How much do the electrons of Bi⁷³⁺ repel?

Bi⁷³⁺ (neon-like bismuth) has 10 electrons and a fixed nucleus, with H = Σᵢ(−½∇ᵢ² − 83/rᵢ) + W (continuum, nonrelativistic, atomic units), where W sums 1/rᵢⱼ over 45 pairs. Bound ⟨W⟩ and ⟨Σ1/rᵢ⟩ in an exact ground state, of energy E.

Bounds are rounded outwards (lower ones down, upper ones up). The gap and percentages come from the printed numbers.

The Hartree–Fock determinant 1s² 2s² 2p⁶ ¹S gives E ≤ −13065. So for any number t, a lower bound L on H + tW gives, in the ground state, t⟨W⟩ ≥ L − E ≥ L + 13065. Smearing the 10 electrons to Gaussians of width s lowers their repulsion, and their difference from a screening charge (charges q shaped like exp(−r²/a²)) has a positive Coulomb energy. Dropping that square gives Onsager's inequality W ≥ Σᵢu(rᵢ) − D, with u(r) = maxₛ[Σq erf(r/√(a² + s²))/r − 1/(√(2π)s)] and D = ΣΣqq′/√(π(a² + a′²)). That leaves independent electrons, whose lowest levels we add up. At t = 0, (q, a) = (1.47, 0.017), (3.86, 0.044), (4.64, 0.079) gives D ≤ 749.00 (the unrounded sum of self-energies near 50.7, 135, 109 and cross terms near 136, 95.2, 223). At a few radii, with one term for each Gaussian and the smeared electron's self-energy last, adding the terms as rounded:

r | best s | u(r) | screened charge 83 − ru
0.01 | 0.013 | 72 + 93 + 65 − 31 = 199 | 81.0
0.02 | 0.015 | 58 + 88 + 64 − 27 = 183 | 79.3
0.05 | 0.026 | 28.7 + 64.3 + 56.1 − 15.3 = 133.8 | 76.3
0.1 | 0.047 | 14.6 + 37.5 + 40.6 − 8.5 = 84.2 | 74.6
0.2 | 0.10 | 7.3 + 19.1 + 22.6 − 4.0 = 45.0 | 74.0

Lower bounds on the filled levels of −½∇² − 83/r + u are 1s² −3258.57, 2s² −749.16, 2p⁶ −736.39, so E ≥ −12433.80 − 749.00 ≥ −13183. That gap, 118 or 0.90% of the upper bound's size, gets divided by t, so t can't be small, while a large t distorts the atom.

The ground state's kinetic energy is |E| (virial theorem), so rescaling it gives the sharper 2|E| − t⟨W⟩ ≤ 2√(|E||L|). As |E| − √(|E||L|) grows with |E| here, 13065 may stand for |E|. The table shows both versions.

t | L | ⟨W⟩, plain | ⟨W⟩, rescaled
−1 | −13778 | ≤ 713 | ≤ 704
−0.95 | −13748 | ≤ 719 | ≤ 710
−0.7 | −13598 | ≤ 762 | ≤ 754
−0.5 | −13478 | ≤ 826 | ≤ 820
−0.2 | −13301 | ≤ 1180 | ≤ 1175
0.7 | −12780 | ≥ 407 | ≥ 409
1.5 | −12333 | ≥ 488 | ≥ 495
2 | −12061 | ≥ 502 | ≥ 512
3 | −11535 | ≥ 510 | ≥ 525
5 | −10556 | ≥ 501 | ≥ 528
7 | −9679 | ≥ 483 | ≥ 519

At t = −1, the repulsion is gone, and L = −83²(2/2 + 8/8). Hence ⟨W⟩ ≤ 2(13065 − √(13065 × 13778))/(−1) ≤ 704.

At t = 5, with u and D multiplied by 6, (q, a) = (1.66, 0.019), (3.37, 0.054), (4.89, 0.1) gives 6D ≤ 3606.18 (the unrounded sum of self-energies near 347, 503, 572 and cross terms near 662, 540, 982) and, per electron, the lower bounds 1s² −2500.98, 2s² −282.82, 2p⁶ −230.25, so H + tW ≥ −6949.10 − 3606.18 ≥ −10556. Hence ⟨W⟩ ≥ 2(13065 − √(13065 × 10556))/5 ≥ 528.

So 528 ≤ ⟨W⟩ ≤ 704, around the determinant's 697. The width is 25% of that value and 1.5 times the energy gap, and rescaling removed 13% of the plain interval. The virial theorem also gives 83⟨Σ1/rᵢ⟩ = ⟨W⟩ + 2|E|, so ⟨Σ1/rᵢ⟩ is between (528 + 26130)/83 ≥ 321.1 and (704 + 26366)/83 ≤ 326.2. The determinant has 2 × 82.50 + 2 × 19.82 + 6 × 19.77 ≈ 323.3, subshell by subshell. The ratio of repulsion to nuclear attraction, ⟨W⟩/(⟨W⟩ + 2|E|), lies between 0.019 and 0.027.